Ising model on the stacked kagome lattice, with J₁, J₁′, J₂, J₃, J₄ and J₄′

The infinite stacked kagome lattice consists of the integer points (x, y, z) with x and y not both even, with metric R² = x² + xy + y² + z². Each site has a spin σ = ±1, and H = Σ J σᵢσⱼ, counting each pair once, with couplings labelled by symmetry class.

class | R² | example | pairs per site
1 | 1 | (1,0,0) to (0,1,0), Δz = 0 | 2
1′ | 1 | (1,0,0) to (1,0,1), Δz = ±1 | 1
2 | 2 | (0,1,0) to (1,0,1) | 4
3 | 3 | (−1,0,0) to (0,1,0) | 2
4 | 4 | (−1,0,0) to (0,1,1), Δz = ±1 | 4
4′ | 4 | (0,1,0) to (2,1,0), ends share 1 class-1 neighbour | 2

Bound the ground-state energy per site, E₀, for (J₁, J₁′, J₂, J₃, J₄, J₄′) = (5, 4, 2, 1, −4, 2), (4, 4, 1, 2, −1, 1), (3, 3, −1, 2, −1, 1) and (−6, 5, −3, 3, 2, 2).

With spatial averages C = ⟨σᵢσⱼ⟩, the energy per site is E = 2J₁C₁ + J₁′C₁′ + 4J₂C₂ + 2J₃C₃ + 4J₄C₄ + 2J₄′C₄′. An inequality that holds in every state of a small cluster can be averaged over all the cluster's symmetry images. That makes it a linear constraint on these moments in any configuration, periodic or not. Below, a, b, c, … are the values on a cluster's sites, in order, and brackets give the classes of their pairs. Each step adds a constraint that the last optimum violates, and minimizes E again. The steps were picked from a wider search, with the final certificate known.

For (5, 4, 2, 1, −4, 2), E = 10C₁ + 4C₁′ + 8C₂ + 2C₃ − 16C₄ + 4C₄′. Term by term, E ≥ −44 at the moments (C₁, C₁′, C₂, C₃, C₄, C₄′) = (−1, −1, −1, −1, 1, −1).
On the right triangle a (0,1,0), b (2,1,0), c (1,1,1) [ac, bc in class 2; ab in 4′], ⟨(a+b+c)²⟩ = 3 + 4C₂ + 2C₄′ ≥ 1, as the sum is odd, so L₁ = 1 + 2C₂ + C₄′ ≥ 0. It was −2 at the last optimum; now linear programming gives E ≥ −36 at (−1, −1, −1, −1, 1, 1).
On the triangle a (−1,0,0), b (0,1,0), c (1,−1,1) [ab in 3; ac, bc in 4], (a+b−c)² ≥ 1 gives L₂ = 1 + C₃ − 2C₄ ≥ 0. It was −2; now E ≥ −32 at (−1, −1, −1, 1, 1, 1).
On (0,−1,0), (1,0,0), (1,0,1) [bc in 1′; ab in 3; ac in 4], (b+c−a)² ≥ 1 gives L₃ = 1 + C₁′ − C₃ − C₄ ≥ 0. It was −2; now E ≥ −24 at (−1, −1, −1, −1/3, 1/3, 1).
On (1,0,0), (0,1,0), (1,1,1) [ab in 1; ac, bc in 2], (a+b+c)² ≥ 1 gives L₄ = 1 + C₁ + 2C₂ ≥ 0. It was −2, but (−1, −1, 0, −1/3, 1/3, −1) still reaches −24.
On (0,1,0), (1,1,0), (2,1,0) [ab, bc in 1; ac in 4′], (a+b+c)² ≥ 1 gives L₅ = 1 + 2C₁ + C₄′ ≥ 0. It was −2; now E ≥ −52/3 at (−1/3, −1, −1/3, −1/3, 1/3, −1/3).
The certificate is E + 52/3 = (2/3)L₁ + 6L₂ + 4L₃ + (10/3)L₄ + (10/3)L₅, in which no term is negative. From above, a search of periodic cells suggests σ = −1 only where x − y ≡ 0 mod 3 (9-site cell). Per cell 12 of 18, 0 of 9, 24 of 36, 0 of 18, 0 of 36 and 12 of 18 pairs are antiparallel, and the moments are (−1/3, 1, −1/3, 1, 1, −1/3), so E₀ = −52/3.
Relative to the ordering energy (a uniformly random configuration’s energy minus this one’s), 52/3, the gap went 154%, 108%, 85%, 38%, 38%, 0, and dropping one constraint reopens it to 3.8% (L₁), 69% (L₂), 46% (L₃), 38% (L₄) or 38% (L₅). The simpler choice of σ = −1 only where y + 2z ≡ 0, 1 mod 4 (6-site cell) has moments (1/3, −1, −1/3, −1/3, 1/3, −1/3), so the certificate's nonzero terms are L₄ = 2/3 and L₅ = 4/3, and it lies (10/3)·(2/3) + (10/3)·(4/3) = 20/3 above the lower bound.

For (4, 4, 1, 2, −1, 1), E = 8C₁ + 4C₁′ + 4C₂ + 4C₃ − 4C₄ + 2C₄′. With L₁ to L₅, E ≥ −14 at (−1, −1, 0, −1, 0, 1).
On (1,0,0), (0,1,0), (1,0,1) [ab in 1; ac in 1′; bc in 2], (a+b+c)² ≥ 1 gives L₆ = 1 + C₁ + C₁′ + C₂ ≥ 0. It was −1; now E ≥ −10 at (−1, −1, 1, −1, 0, 1).
On (1,−1,0), (−1,0,0), (0,1,0) [all pairs in class 3], (a+b+c)² ≥ 1 gives L₇ = 1 + 3C₃ ≥ 0. It was −2; now E ≥ −26/3 at (−1, −1, 1, −1/3, 1/3, 1).
On a (1,0,0), b (0,1,0), c (2,1,0), d (1,2,0), e (1,1,1) [ab, cd in 1; ae, be, ce, de in 2; ac, bd in 3; ad, bc in 4′], ⟨(a+b+c+d−e)²⟩ = 5 + 4C₁ − 8C₂ + 4C₃ + 4C₄′ ≥ 1, so L₈ = 1 + C₁ − 2C₂ + C₃ + C₄′ ≥ 0. It was −4/3, but (−1, −1/3, 1/3, −1/3, 1/3, 1) still reaches −26/3.
On a (1,0,0), b (0,1,0), c (1,1,0), d (1,0,1), e (0,1,1) [ab, ac, bc, de in 1; ad, be in 1′; ae, bd, cd, ce in 2], ⟨(a+b+c+d+e)²⟩ = 5 + 8C₁ + 4C₁′ + 8C₂ ≥ 1, so L₉ = 1 + 2C₁ + C₁′ + 2C₂ ≥ 0. It was −2/3; now E ≥ −122/15 at (1/15, −1, −1/15, −1/3, 1/3, −13/15).
On (1,0,0), (0,1,0), (2,1,0) [ab in 1; ac in 3; bc in 4′], (a+b+c)² ≥ 1 gives L₁₀ = 1 + C₁ + C₃ + C₄′ ≥ 0. It was −2/15; now E ≥ −8 at (0, −1, 0, −1/3, 1/3, −2/3).
The certificate is E + 8 = 2L₂ + L₈ + 3L₉ + L₁₀ + (1 + C₁′). Take σ = −1 only at (1,0,0), (3,0,0), (0,1,0), (1,1,0), (0,3,0), (1,5,0), (2,1,1), (3,1,1), (1,2,1), (1,3,1), (1,4,1), (0,5,1), with periods (0,0,2), (2,2,0), (4,−4,0) (24-site cell). Per cell 24 of 48, 24 of 24, 48 of 96, 32 of 48, 32 of 96 and 40 of 48 pairs are antiparallel, which matches the optimum, so E₀ = −8.
Relative to the ordering energy, 8, the gap went 75%, 25%, 8.3%, 8.3%, 1.7%, 0, and dropping one constraint reopens it to 25% (L₂), 8.3% (L₈), 8.3% (L₉) or 1.7% (L₁₀). For general couplings the multipliers are −2J₄ on L₂, (2J₃ + 2J₄ − 2J₄′)/3 on L₇, J₁ − 2J₂ − J₄′ on L₈, J₁ − J₄′ on L₉, 2J₂ + 3J₄′ − J₁ on L₁₀ and J₁′ + J₄′ − J₁ on (1 + C₁′). Varying J₄′ alone, the proof holds for 2/3 ≤ J₄′ ≤ 1. Below 2/3 the structure is beaten by σ = −1 only at (1,0,0), (0,1,0), (0,3,0), (1,1,1), (1,2,1), (1,3,1), with periods (2,0,0), (0,0,2), (−2,4,0) (12-site cell), with moments (−1/3, −1, 1/3, −1/3, 1/3, 1/3).

For (3, 3, −1, 2, −1, 1), E = 6C₁ + 3C₁′ − 4C₂ + 4C₃ − 4C₄ + 2C₄′. With L₁ to L₁₀, E ≥ −83/9 at (−5/9, −1, 5/9, −1/3, 1/3, 1).
On (−1,1,0), (0,1,0), (1,0,1) [ab in 1; bc in 2; ac in 4], (a+b−c)² ≥ 1 gives L₁₁ = 1 + C₁ − C₂ − C₄ ≥ 0. It was −4/9; now E ≥ −25/3 at (−1/3, −1, 1/3, −1/3, 1/3, 1/3).
The certificate is E + 25/3 = L₂ + (1/3)L₇ + 2L₈ + L₉ + 2L₁₁ + 2(1 + C₁′). Take σ = −1 only at (1,0,0), (0,1,0), (0,3,0), (1,1,1), (1,2,1), (1,3,1), with periods (2,0,0), (0,0,2), (−2,4,0) (12-site cell). Per cell 16 of 24, 12 of 12, 16 of 48, 16 of 24, 16 of 48 and 8 of 24 pairs are antiparallel, which matches the optimum, so E₀ = −25/3.
Relative to the ordering energy, 25/3, the gap went 11%, 0, and dropping one constraint reopens it to 4.6% (L₇), 16% (L₈) or 11% (L₁₁). Dropping just L₂ or L₉ costs nothing. As C₄ = 1/3 − (1/2)L₂ + (1/6)L₇, any configuration within ε of E₀ has 1/3 − (1/2)ε ≤ C₄ ≤ 1/3 + (1/2)ε.

For (−6, 5, −3, 3, 2, 2), E = −12C₁ + 5C₁′ − 12C₂ + 6C₃ + 8C₄ + 4C₄′. With L₁ to L₁₁, E ≥ −113/3 at (1, −1, 1, −1/3, −1, 1/3).
On the sites of L₁₁, (a−b+c)² ≥ 1 gives L₁₂ = 1 − C₁ − C₂ + C₄ ≥ 0. It was −2; now E ≥ −73/3 at (1, −1, 1/3, −1/3, 1/3, −1).
On the sites of L₆, (a−b+c)² ≥ 1 gives L₁₃ = 1 − C₁ + C₁′ − C₂ ≥ 0. It was −4/3; now E ≥ −56/3 at (1/3, −2/3, 0, −1/3, −2/3, −1).
On the sites of L₂, (a+b+c)² ≥ 1 gives L₁₄ = 1 + C₃ + 2C₄ ≥ 0. It was −2/3; now E ≥ −55/3 at (2/3, −1/3, 0, −1/3, −1/3, −1).
On the sites of L₅, (a−b+c)² ≥ 1 gives L₁₅ = 1 − 2C₁ + C₄′ ≥ 0. It was −4/3; now E ≥ −47/3 at (1/3, −1/3, 1/3, −1/3, −1/3, −1/3).
On a (1,0,0), b (−1,1,0), c (0,1,0), d (1,0,1), e (0,1,1) [ac, bc, de in 1; ad, ce in 1′; ae, be, cd in 2; ab in 3; bd in 4], ⟨(a+b−c+d−e)²⟩ = 5 − 6C₁ + 4C₁′ − 6C₂ + 2C₃ + 2C₄ ≥ 1, so L₁₆ = 2 − 3C₁ + 2C₁′ − 3C₂ + C₃ + C₄ ≥ 0. It was −4/3; now E ≥ −25/2 at (0, −1/2, 1/4, 1/2, −3/4, −1).
On the sites of L₁, (a+b−c)² ≥ 1 gives L₁₇ = 1 − 2C₂ + C₄′ ≥ 0. It was −1/2; now E ≥ −37/3 at (1/3, 1/3, 1/3, −1/3, −1/3, −1/3).
The certificate is E + 37/3 = (1/3)L₇ + (1/2)L₁₂ + (5/2)L₁₄ + 2L₁₅ + (5/2)L₁₆ + 2L₁₇. Take σ = −1 only at (1,0,0), (0,1,0), (1,1,0), (0,1,1), (1,1,1), (1,2,1), with periods (2,0,0), (0,0,2), (−2,4,0) (12-site cell). Per cell 8 of 24, 4 of 12, 16 of 48, 16 of 24, 32 of 48 and 16 of 24 pairs are antiparallel, which matches the optimum, so E₀ = −37/3.
Relative to the ordering energy, 37/3, the gap went 205%, 97%, 51%, 49%, 27%, 1.4%, 0, and dropping one constraint reopens it to 1.8% (L₁₂), 20% (L₁₄), 22% (L₁₅), 27% (L₁₆) or 1.4% (L₁₇). Dropping just L₇ costs nothing. For general couplings the multipliers are (4J₃ − J₁ − 2J₁′ − 2J₂ − 4J₄ − 2J₄′)/6 on L₇, (−2J₁ − 3J₁′ − 4J₂ − 4J₄′)/2 on L₁₂, (J₁ + J₁′ + 2J₂ + 4J₄ + 2J₄′)/2 on L₁₄, (2J₂ + 2J₄′ − J₁)/2 on L₁₅, J₁′/2 on L₁₆ and (J₁ − 2J₂ + 2J₄′)/2 on L₁₇. Varying J₃ alone, the proof holds for J₃ ≥ 5/2.

The searches whose results were kept took 1 s.